A one-dimensional mixture of three Bose gases with contact repulsion

Spinless particles fill an infinite line, with ħ = 1, total density 1 and pair potentials λc δ(x − x′). We bound the ground-state energy per particle, E, at λ = 0.05, 0.1, 0.5 and 5.

Species | Density | Mass | c with A | c with B | c with C
A (boson) | 0.5 | 1 | 6 | 1 | 3
B (boson) | 0.1 | 1.25 | 1 | 3 | 2
C (boson) | 0.4 | 1 | 3 | 2 | 4

Bounds on E and e(γ) are rounded outwards (lower ones down, upper ones up). Gaps come from the printed numbers.

A Lieb–Liniger gas of density n, inverse mass μ and coupling g has the energy density μn³e(γ)/2, with γ = g/(μn). Here e rises from γ at weak coupling to π²/3, and is enclosed from its integral equation, at the unrounded γ. The lowest state of any symmetry is bosonic, so this is a lower bound for any set of species that share μ and g. Split H into such pieces, where the μ's of those that hold a species add to at most its 1/mass, and the g's of those that hold a pair to at most its λc. The pieces' energies add to a lower bound.

λ | Piece | n | μ | g | γ | e(γ) ≥ | Energy
0.05 | ABC | 1 | 0.24 | 0.05 | 0.208 | 0.1707 | 0.02048
0.05 | AC | 0.9 | 0.4 | 0.1 | 0.278 | 0.2206 | 0.03216
0.05 | BC | 0.5 | 0.36 | 0.05 | 0.278 | 0.2206 | 0.00496
0.05 | A | 0.5 | 0.36 | 0.15 | 0.833 | 0.5547 | 0.01248
0.05 | B | 0.1 | 0.2 | 0.05 | 2.50 | 1.211 | 0.00012
So E ≥ 0.0702.
0.1 | ABC | 1 | 0.24 | 0.1 | 0.417 | 0.3136 | 0.03763
0.1 | AC | 0.9 | 0.42 | 0.2 | 0.529 | 0.3836 | 0.05873
0.1 | BC | 0.5 | 0.34 | 0.1 | 0.588 | 0.4189 | 0.00890
0.1 | A | 0.5 | 0.34 | 0.3 | 1.76 | 0.9655 | 0.02052
0.1 | B | 0.1 | 0.22 | 0.1 | 4.55 | 1.689 | 0.00019
So E ≥ 0.1259.
0.5 | ABC | 1 | 0.27 | 0.5 | 1.85 | 0.9976 | 0.1347
0.5 | AC | 0.9 | 0.48 | 1 | 2.31 | 1.154 | 0.2019
0.5 | BC | 0.5 | 0.249 | 0.5 | 4.02 | 1.587 | 0.0247
0.5 | A | 0.5 | 0.25 | 1.5 | 12.0 | 2.434 | 0.0380
0.5 | B | 0.1 | 0.281 | 0.5 | 17.8 | 2.665 | 0.0004
So E ≥ 0.399.
5 | ABC | 1 | 0.48 | 5 | 10.4 | 2.339 | 0.5614
5 | AC | 0.9 | 0.52 | 10 | 21.4 | 2.755 | 0.5222
5 | B | 0.1 | 0.32 | 10 | 313 | 3.248 | 0.0005
So E ≥ 1.084. Unused coupling: AA 15, BC 5, CC 5.

From above, a group of species shares one Lieb–Liniger wavefunction, with μ averaged over its particles and g over its pairs. Groups that overlap are independent, and add the mean field λc n n′ for each two of their species.

λ | Group | n | μ | g | γ | e(γ) ≤ | Energy
0.05 | AC | 0.9 | 1 | 167/810 | 0.229 | 0.1860 | 0.06780
0.05 | B | 0.1 | 0.8 | 0.15 | 1.88 | 1.007 | 0.00040
Mean field adds 0.00650, so E ≤ 0.0747.
0.1 | AC | 0.9 | 1 | 167/405 | 0.458 | 0.3401 | 0.12397
0.1 | B | 0.1 | 0.8 | 0.3 | 3.75 | 1.532 | 0.00061
Mean field adds 0.01300, so E ≤ 0.1376.
0.5 | AC | 0.9 | 1 | 167/81 | 2.29 | 1.148 | 0.4184
0.5 | B | 0.1 | 0.8 | 1.5 | 18.8 | 2.693 | 0.0011
Mean field adds 0.0650, so E ≤ 0.485.
5 | ABC | 1 | 0.98 | 18.15 | 18.5 | 2.687 | 1.3166
So E ≤ 1.317.

Method | λ = 0.05 | λ = 0.1 | λ = 0.5 | λ = 5
E ≥, pieces of one species (0.02 s per λ) | 0.0387 | 0.0668 | 0.177 | 0.291
E ≥, pieces of up to two species (0.08 s) | 0.0682 | 0.1221 | 0.380 | 0.960
E ≥, pieces of up to three species (0.06 s) | 0.0702 | 0.1259 | 0.399 | 1.084
E ≤, all independent | 0.0753 | 0.1400 | 0.543 | 3.942
E ≤, one group | 0.0753 | 0.1390 | 0.489 | 1.317
E ≤, all apart | 0.0968 | 0.1761 | 0.582 | 1.373
E ≤, best grouping | 0.0747 | 0.1376 | 0.485 | 1.317
best gap/upper bound | 6.0% | 8.5% | 18% | 18%